Nucleation of superconductivity in a film in a reversing magnetic field

The linearized Ginzburg–Landau operator H = −∂²/∂x² + (−i∂/∂y − A(x))² acts in the continuum strip, with ∂ψ/∂x = 0 at x = 0 and ∂ψ/∂x = 0 at x = 2.5. The field B = A′ is 2 for 0 < x < 1.5 and −0.5 for 1.5 < x < 2.5, and A(0) = 0. Enclose E, the bottom of the spectrum.

Bounds are rounded outwards (lower ones down, upper ones up), and the least values of G and the parabolas' minima are rounded down. Gaps come from the printed numbers.

Here A = 2x and −½x + 3.75 in turn. For ψ = e^(iky)f(x), the potential for f is (A − k)², with lowest level E(k).

From above, take f = 15 + 28x − 4x² on 0 < x < 2.5.
x | ∫f² | ∫f′² | ∫Af² | ∫A²f²
0 to 1.5 | 17703/10 | 744 | 69147/20 | 542781/70
1.5 to 2.5 | 45008/15 | 448/3 | 122956/15 | 2357716/105
The best k is ⟨A⟩ ≈ 2.44285, with energy 0.1872 + 6.3319 − 5.9675, so E ≤ 0.552.

At k = 2.6, for any continuous F, expanding ∫(f′ + Ff)² ≥ 0 bounds E(k) by the least of G = F′ − F² + (A − 2.6)².
x | F | G | least
0 to 0.25 | −3.32x | 3.44 − 10.4x − 7.0224x² | 0.401
0.25 to 0.5 | −0.58 − x | 5.4236 − 11.56x + 3x² | 0.393
0.5 to 0.75 | −1.2 + 0.24x | 5.56 − 9.824x + 3.9424x² | 0.409
0.75 to 1 | −1.59 + 0.76x | 4.9919 − 7.9832x + 3.4224x² | 0.431
1 to 1.25 | −1.63 + 0.8x | 4.9031 − 7.792x + 3.36x² | 0.385
1.25 to 1.5 | −1.63 + 0.8x | 4.9031 − 7.792x + 3.36x² | 0.413
1.5 to 1.75 | −1.09 + 0.44x | 0.5744 − 0.1908x + 0.0564x² | 0.413
1.75 to 2 | −1.09 + 0.44x | 0.5744 − 0.1908x + 0.0564x² | 0.413
2 to 2.25 | −1.09 + 0.44x | 0.5744 − 0.1908x + 0.0564x² | 0.418
2.25 to 2.5 | −1 + 0.4x | 0.7225 − 0.35x + 0.09x² | 0.390
The boundary terms have the right sign, as F(0) = 0 ≥ 0 and F(2.5) = 0 ≤ 0, so E(2.6) ≥ 0.385, against an uncertified estimate of 0.485.

A ranges from 0 to 3, and beyond those k the potential only rises. In between, E(k) − k² is a minimum of functions linear in k, so it's concave and lies above its chords. Fine step potentials bound E(k) at each node:
k | E(k) ≥ | parabola below E back to the last node (rounded) | its minimum
0 | 1.989 | – | –
1.7 | 0.890 | k² − 2.3465k + 1.9890 | 0.612 at 1.17
2.4 | 0.507 | k² − 4.6471k + 5.9001 | 0.501 at 2.32
2.6 | 0.485 | k² − 5.1100k + 7.0110 | 0.482 at 2.56
3 | 0.639 | k² − 5.2150k + 7.2840 | 0.484 at 2.61
The weakest stretch, 2.4 to 2.6, gives E ≥ 0.482.

Finite elements at k = 2.572 give E ≤ 0.484478. Adding nodes where the bound is weakest, with each E(k) bounded to five places:
nodes | weakest k | lower | gap/max abs(B) | seconds
2 | 1.73 | −1.0 | 0.74 | 0.06
4 | 2.59 | 0.471 | 0.0067 | 0.09
7 | 2.57 | 0.484408 | 3.5e-5 | 0.2
With 7 nodes, the parabolas stay above the unrounded upper bound outside [2.4, 2.6], so any minimizing k lies there.

At k = 2.572, ⟨x⟩ ≈ 1.77, ⟨(A − k)²⟩ ≈ 0.203 and E″ ≈ 1.6, and the regions hold 0.2804 and 0.7196 of the state (uncertified).